Delsarte–Yudin bounds for 11 particles on a circle with the double-Gaussian potential exp(−2.5r²) − 0.5 exp(−7.5r²)

N = 11 classical particles lie on the unit circle in ℝ², and r is the chord between two. The energy E sums exp(−2.5r²) − 0.5 exp(−7.5r²) over all 55 pairs, and E₀ is its minimum. Particles may coincide.

Bounds are rounded outwards (lower ones down, upper ones up). Gaps and the slack on the trial come from the printed bounds, and shares of the slack are rounded so that they add up.

Write exp(−2.5r²) − 0.5 exp(−7.5r²) as f(t), with t = x·y = 1 − r²/2. For a pair at the angle θ put P_k(t) = cos kθ. By the addition theorem, each structure factor S_k = 1 + (2/11) Σ_pairs P_k(t) is a sum of squares. For h = Σ c_k P_k,
E = 60.5 c₀ − 5.5 h(1) + Σ_pairs (f − h) + 5.5 Σ_(k≥1) c_k S_k,
so E₀ ≥ 60.5 c₀ − 5.5 h(1) if h ≤ f and c₁, c₂, … ≥ 0. Numerically f = 0.132 + 0.228 P₁ + 0.145 P₂ + 0.0630 P₃ + 0.00882 P₄ − 0.0151 P₅ − 0.0199 P₆ − 0.0163 P₇ + … The negative P₅ term rules out h = f.

Linear programs find h, and interval arithmetic proves h ≤ f. The dual optimum (uncertified) gives a particle w partners at each contact point t, and its first negative S_k shows the least degree worth trying next.
degree | t (w) with w ≥ 0.01 | f(t) | lower bound | next S_k ≤ −0.002 (k ≤ 30) | seconds
1 | −0.1 (10) | 0.004 | 0.22 | S₂ = −8.8 | 0.02
2 | −1 (3.5), 0.389 (6.5) | 5×10⁻⁵, 0.047 | 1.67 | S₃ = −8.6 | 0.04
3 | −0.734 (5.2), 0.567 (4.6), 1 (0.23) | 0.0002, 0.114, 0.5 | 3.492 | S₄ = −7.3 | 0.05
4 | −1 (1.7), −0.534 (3.6), 0.468 (3.8), 1 (0.91) | 5×10⁻⁵, 0.0005, 0.07, 0.5 | 3.946 | S₇ = −1.4 | 0.03
7 | −0.99 (1.9), −0.514 (3.5), 0.478 (3.7), 1 (0.89) | 5×10⁻⁵, 0.001, 0.073, 0.5 | 3.949 | S₈ = −1.1 | 0.04
9 | −1 (1.8), −0.5 (3.7), 0.5 (3.7), 1 (0.83) | 5×10⁻⁵, 0.001, 0.082, 0.5 | 3.953 | – | 0.04

The best of 300 descents puts the particles on 6 sites, to within r = 0.02: 5 sites holding 2 and 1 site holding 1. Pairs of sites lie at t = −1 (×1), −0.982 (×2), −0.606 (×2), −0.605 (×1), −0.444 (×2), −0.266 (×1), 0.444 (×4), 0.606 (×2). Its S_k start 0.011, 0.022, 0.056, 0.20, 1.8, 8.4, 0.63. Its verified energy gives 3.953 ≤ E₀ ≤ 4.057. Random positions average 7.238, so the correlation energy (the amount that the upper bound saves) is 3.181. Relative to the correlation energy, the gap is 121% at degree 1, 75% at 2, 18% at 3, 3.5% at 4, 3.4% at 7 and 3.3% at 9.

A short certificate is exactly
h = 0.11061 + 0.1937 P₁ + 0.1251 P₂ + 0.0563 P₃ + 0.0142 P₄,
with h ≤ f proved on 13 subintervals. It has h(1) = 0.49991 against f(1) = 0.5, so E₀ ≥ 3.942. Its slack on the trial is 0.115. From unrounded values, the S_k supply 52.7% of that, including S₁ (10.6%), S₂ (12.9%), S₃ (15.2%) and S₄ (14.0%). The table shares out the rest, assigning the trial's pairs to the nearest local minimum of f − h.
t | P₁, P₂, P₃, P₄ | f | h | pairs | share of slack
−1 | −1, 1, −1, 1 | 0.00005 | −0.00009 | 10 | 4.3%
−0.533 | −0.533, −0.432, 0.993, −0.627 | 0.00047 | 0.00037 | 20 | 13.6%
0.468 | 0.468, −0.562, −0.994, −0.368 | 0.06978 | 0.06977 | 20 | 29.0%
1 | 1, 1, 1, 1 | 0.50000 | 0.49991 | 5 | 0.4%

The same h gives E₀ ≥ 0.055305N² − 0.249955N for every N.
N | lower | trial's sites × occupancy | upper
9 | 2.230 | 3×2 + 3×1 | 2.464
10 | 3.030 | 5×2 | 3.134
11 | 3.942 | 5×2 + 1×1 | 4.057
12 | 4.964 | 1×3 + 4×2 + 1×1 | 5.269
13 | 6.097 | 1×3 + 5×2 | 6.258

Must particles come close? If all pairs have r ≥ r₀, h ≤ f is only needed there, and degree 30 gives E ≥ 3.957 for r₀ = 0.02, E ≥ 3.981 for r₀ = 0.05 and E ≥ 4.064 for r₀ = 0.1. The last exceeds the upper bound, so every ground state has a pair with r < 0.1.